Quantum Max Cut on a graph with 12 vertices and 24 edges

On 12 qubits, hᵢⱼ = (1 − SWAPᵢⱼ)/2 projects on a singlet. Bound the top eigenvalue λ of Σ hᵢⱼ over the 24 edges 1–2, 1–4, 1–7, 2–3, 2–5, 3–4, 3–6, 3–7, 4–5, 4–8, 5–6, 5–8, 5–10, 6–7, 6–10, 6–12, 7–8, 7–9, 8–9, 8–11, 9–10, 9–12, 10–11, 11–12.

Bounds are rounded outwards (lower ones down, upper ones up). Percentages come from the printed bounds, and the share of λ that the matching achieves is rounded down.

Any state's score bounds λ from below. A maximum cut, {1,3,5,8,10,12} | {2,4,6,7,9,11}, misses 5–8, 5–10, 6–7, 7–9, and scores 20/2 as a product state. Singlets on the matching 1–4, 2–3, 5–10, 6–12, 7–9, 8–11 leave 1/4 on the other edges, and score 6 + 18/4 = 10.5.

From above, a star of d edges has Σh ≤ (d+1)/2, so the positive parts of 2⟨h⟩ − 1 form a fractional matching. Its dual, yᵢ + yⱼ ≥ 1 with y = 1/2 on every vertex, gives λ ≤ (24 + 6)/2 = 15.

Squares of Hermitian operators are nonnegative, and expand by h² = h and {hᵢⱼ, hᵢₖ} = (hᵢⱼ + hᵢₖ − hⱼₖ)/2. Images are under the 4 symmetries generated by (1 2)(3 4)(5 7)(6 8)(9 10)(11 12) and (1 12 2 11)(3 10 4 9)(5 8 7 6).
  (8 − 3h₁,₂ − 4h₁,₄ − 5h₁,₇)² = 64 − 25.5h₁,₂ − 32h₁,₄ − 37.5h₁,₇ − 6h₂,₄ − 7.5h₂,₇ − 10h₄,₇, weight 17, 4 images
  (10 − 4h₁,₄ − 6h₃,₄ − 3(h₄,₅ + h₄,₈))² = 100 − 40h₁,₄ − 54h₃,₄ − 31.5(h₄,₅ + h₄,₈) − 12h₁,₃ − 6(h₁,₅ + h₁,₈) − 9(h₃,₅ + h₃,₈) − 4.5h₅,₈, weight 8, 4 images
  (8 − 4h₁,₇ − 2(h₃,₇ + h₇,₉) − 3(h₆,₇ + h₇,₈))² = 64 − 28h₁,₇ − 16(h₃,₇ + h₇,₉) − 22.5(h₆,₇ + h₇,₈) − 4(h₁,₃ + h₁,₉) − 6(h₁,₆ + h₁,₈) − 3(h₃,₆ + h₃,₈ + h₆,₉ + h₈,₉) − 2h₃,₉ − 4.5h₆,₈, weight 8, 4 images
  (3 − 2(h₃,₆ + h₃,₇ + h₆,₇))² = 9 − 6(h₃,₆ + h₃,₇ + h₆,₇), weight 77, 4 images
The weighted sum is ≥ 0, with constant 4×17×64 + 4×8×100 + 4×8×64 + 4×77×9 = 12372. Dropping non-edges, each coefficient of −h should reach 866:
  1–2, 11–12: 2×17×25.5 = 867
  1–4, 2–3, 9–12, 10–11: 17×32 + 8×40 = 864, short by 2 each
  1–7, 2–5, 6–12, 8–11: 17×37.5 + 8×28 = 861.5, short by 4.5 each
  3–4, 9–10: 2×8×54 = 864, short by 2 each
  3–6, 4–8, 5–10, 7–9: 8×31.5 + 8×3 + 8×16 + 77×6 = 866
  3–7, 4–5, 6–10, 8–9: 8×31.5 + 8×16 + 8×3 + 77×6 = 866
  5–6, 5–8, 6–7, 7–8: 8×4.5 + 2×8×22.5 + 77×6 = 858, short by 8 each
Since h ≤ 1, λ ≤ (12372 + 62)/866 < 14.3580.

Diagonalization certifies 13.0680 ≤ λ ≤ 13.0681. Measured from the lower end, the stars are 15% off and these squares 9.9%. At level k of a hierarchy, a semidefinite program finds the best sum of squares of degree-k polynomials in Paulis or swaps:
  Pauli level 1 (18 moments): λ ≤ 18.9030, 45% off
  swap level 1 (402 moments): λ ≤ 13.3577, 2.2% off
  Pauli level 2 (402 moments, 0.2 s): λ ≤ 13.1884, 0.92% off

Uncertified ⟨h⟩ at swap level 1 (in brackets, the top eigenstate), for one edge of each symmetry class: 0.61 (0.60) on 1–2, 0.64 (0.61) on 1–4, 0.67 (0.73) on 1–7, 0.65 (0.65) on 3–4, 0.44 (0.37) on 3–6, 0.54 (0.65) on 3–7, 0.41 (0.28) on 5–6.

Total spin 6 scores 0. For each lower total spin S, the top eigenvalue, and its bound from swap level 1 with ⟨hS²⟩ = S(S+1)⟨h⟩ imposed:
  S = 5, irrep [11,1], dimension 12 − 1 = 11: x/2 ≈ 3.601, where x³ − 12x² + 39x − 32 = 0; bound 3.766
  S = 4, irrep [10,2], dimension 66 − 12 = 54: 6.765; bound 7.051
  S = 3, irrep [9,3], dimension 220 − 66 = 154: 9.163; bound 9.635
  S = 2, irrep [8,4], dimension 495 − 220 = 275: 11.097; bound 11.547
  S = 1, irrep [7,5], dimension 792 − 495 = 297: 12.414; bound 12.807
  S = 0, irrep [6,6], dimension 924 − 792 = 132: 13.068; bound 13.343
Only S = 0 has a bound reaching λ.

By the printed squares alone, the matching achieves 10.5/14.3580 ≥ 73.1% of λ.